Two qubits with XX coupling, and one mode with anisotropic coupling

With Pauli matrices X, Y, Z and an untruncated oscillator a, in units of a's quantum,
H = 0.5(Z₁ + Z₂) − 0.25X₁X₂ + a†a + [(X₁ + X₂ + 0.5i(Y₁ + Y₂))a† + h.c.].
Bound the ground energy E from below, by sums of squares and by constraints on the ground state's moments.

Bounds are rounded outwards (lower ones down, upper ones up). Gaps and percentages come from the printed numbers, unless stated otherwise.

H is real and commutes with Z₁Z₂(−1)^(a†a) and the relabelling (2 → 1, 1 → 2). A Ritz state with up to 20 quanta gives E ≤ −4.40699, which is S ≈ 3.38 below the uncoupled level at −1.031. Dropping the square A†A with A = X₁ + X₂ + 0.5i(Y₁ + Y₂) + a leaves −2.5 + 1.5(Z₁ + Z₂) − 2.25X₁X₂ − 0.5Y₁Y₂, so E ≥ −5.9732, a gap of 0.46 S.

Any other squares A†A may be dropped too, if what remains acts on the qubits alone. Letting A combine a, a† and qubit operators of the same symmetry gives −4.6625, closing 84% of that gap. Further terms in A, the best pair first, with the runners-up in brackets:
X₁X₂a and X₁X₂a†: −4.6243, 86% closed (in their place, the pair with Z₁Z₂a would reach about −4.6411 and that with Y₁Y₂a −4.6458).

Pruned and rounded, such a certificate is H = R + Σ Qᵢⱼvᵢ†vⱼ, with Q positive semidefinite and given by its lower triangle:
v = (X₁ + X₂, i(Y₁ + Y₂), X₁Z₂ + Z₁X₂, a, a†, X₁X₂a, X₁X₂a†),
Q = [1.015; −0.112, 0.264; 0.112, −0.252, 0.264; 0.335, 0.098, −0.089, 0.256; 0.165, −0.152, 0.089, 0, 0.244; 0.335, 0.089, −0.098, 0.104, 0, 0.256; 0.165, −0.089, 0.152, 0, −0.104, 0, 0.244].
Expanding reproduces H's terms with oscillators, here up to adjoints and relabelling:
X₁a: 0.335 + 0.165 + 0.335 + 0.165 = 1
iY₁a: −0.098 − 0.152 − 0.098 − 0.152 = −0.5
a†a: 0.256 + 0.244 + 0.256 + 0.244 = 1
X₁Z₂a: −0.089 + 0.089 − 0.089 + 0.089 = 0
X₁X₂a†a: 2·0.104 − 2·0.104 = 0
What remains is R = −3.574 + 0.052(Z₁ + Z₂) − 1.064X₁X₂ − 1.056Y₁Y₂ − 1.008Z₁Z₂, whose lowest eigenvalue gives E ≥ −4.687. This short version closes 82% of the first gap.

Allowing every A that is linear in the oscillator is the same as minimizing ⟨H⟩ over moments of degree 2 with all ⟨A†A⟩ ≥ 0, and gives −4.4233. An eigenstate also has ⟨[H, O]⟩ = 0, which that optimum violates. Of the most violated cases, these four gain most, with shares from unrounded bounds:
[H, X₁Z₂a] = −Z₂ − 0.5(X₁X₂ − Z₁Z₂) − iX₁Y₂ + 0.5iY₂a − X₁Z₂a + iY₁Z₂a + X₁X₂a² − X₁X₂a†a − Z₁Z₂a² + Z₁Z₂a†a − 2i(X₁Y₂a² + X₁Y₂a†a) has the mean −0.27. Imposed alone, it closes 1.1% of what is left.
[H, iY₁a] = 0.5 − Z₁ − iY₁X₂ + 0.5Y₁Y₂ + X₁a − iY₁a + 0.5Z₁X₂a − 2(Z₁a² + Z₁a†a) has the mean 0.30. Imposed alone, it closes under 1% of what is left.
[H, X₁a] = −1 + 0.5Z₁ − X₁X₂ − 0.5iX₁Y₂ − X₁a + iY₁a − Z₁a² + Z₁a†a has the mean 0.13. Imposed alone, it closes under 1% of what is left.
[H, iY₁Z₂a] = 0.5Z₂ − 0.5iY₁X₂ + Y₁Y₂ − Z₁Z₂ + X₁Z₂a − iY₁Z₂a + i(Y₁X₂a² − Y₁X₂a†a) + 2(Y₁Y₂a² + Y₁Y₂a†a − Z₁Z₂a² − Z₁Z₂a†a) has the mean −0.022. Imposed alone, it closes under 1% of what is left.
A ground state has ⟨O†[H, O]⟩ ≥ 0 as well, since O cannot lower its energy. One case limits the fourth moment:
O = a²: ⟨2(X₁a†²a + X₂a†²a) + i(Y₁a†²a + Y₂a†²a) + 2a†²a²⟩ ≤ 0.

In the table O runs over the products whose commutator fits the degree, and ⟨Oᵢ†[H, Oⱼ]⟩ is a positive matrix.
constraints | moments | lower bound | gap/S | time
degree 2: squares | 19 | −4.4233 | 0.0048 | 9 ms
and [H, O] | 19 | −4.4229 | 0.0047 | 10 ms
and O†[H, O] | 19 | −4.4229 | 0.0047 | 20 ms
degree 4: squares alone | 44 | −4.4233 | 0.0048 | 20 ms
and O†[H, O] for O = a² | 44 | −4.4229 | 0.0047 | 20 ms
and [H, O] | 44 | −4.4128 | 0.0017 | 20 ms
and O†[H, O] | 44 | −4.40775* | 2.2e-4 | 60 ms
*Proved, but the solver was too inaccurate to tell whether these constraints give more.
Squares of degree 4 alone gain nothing, as their quartic terms cannot cancel. The solver's residuals are bounded with the ground state's ‖aᵏψ‖ ≤ 3ᵏ, which follows from taking those powers for O. Maximizing ⟨H⟩ under the last row's constraints gives E ≤ −4.3990 with no trial state.

With ⟨H⟩ held below the Ritz bound, the sixth row encloses these moments of the equal mixture of ground states:
moment | first row's optimum (uncertified) | proved
⟨Z₁⟩ | −0.164 | [−0.17, −0.15]
⟨X₁X₂⟩ | 0.949 | [0.94, 0.96]
⟨X₁a⟩ | −1.898 | [−1.93, −1.86]
⟨iY₁a⟩ | 0.093 | [0.080, 0.090]
⟨a²⟩ | 3.702 | [3.64, 3.77]
⟨a†a⟩ | 3.755 | [3.63, 3.85]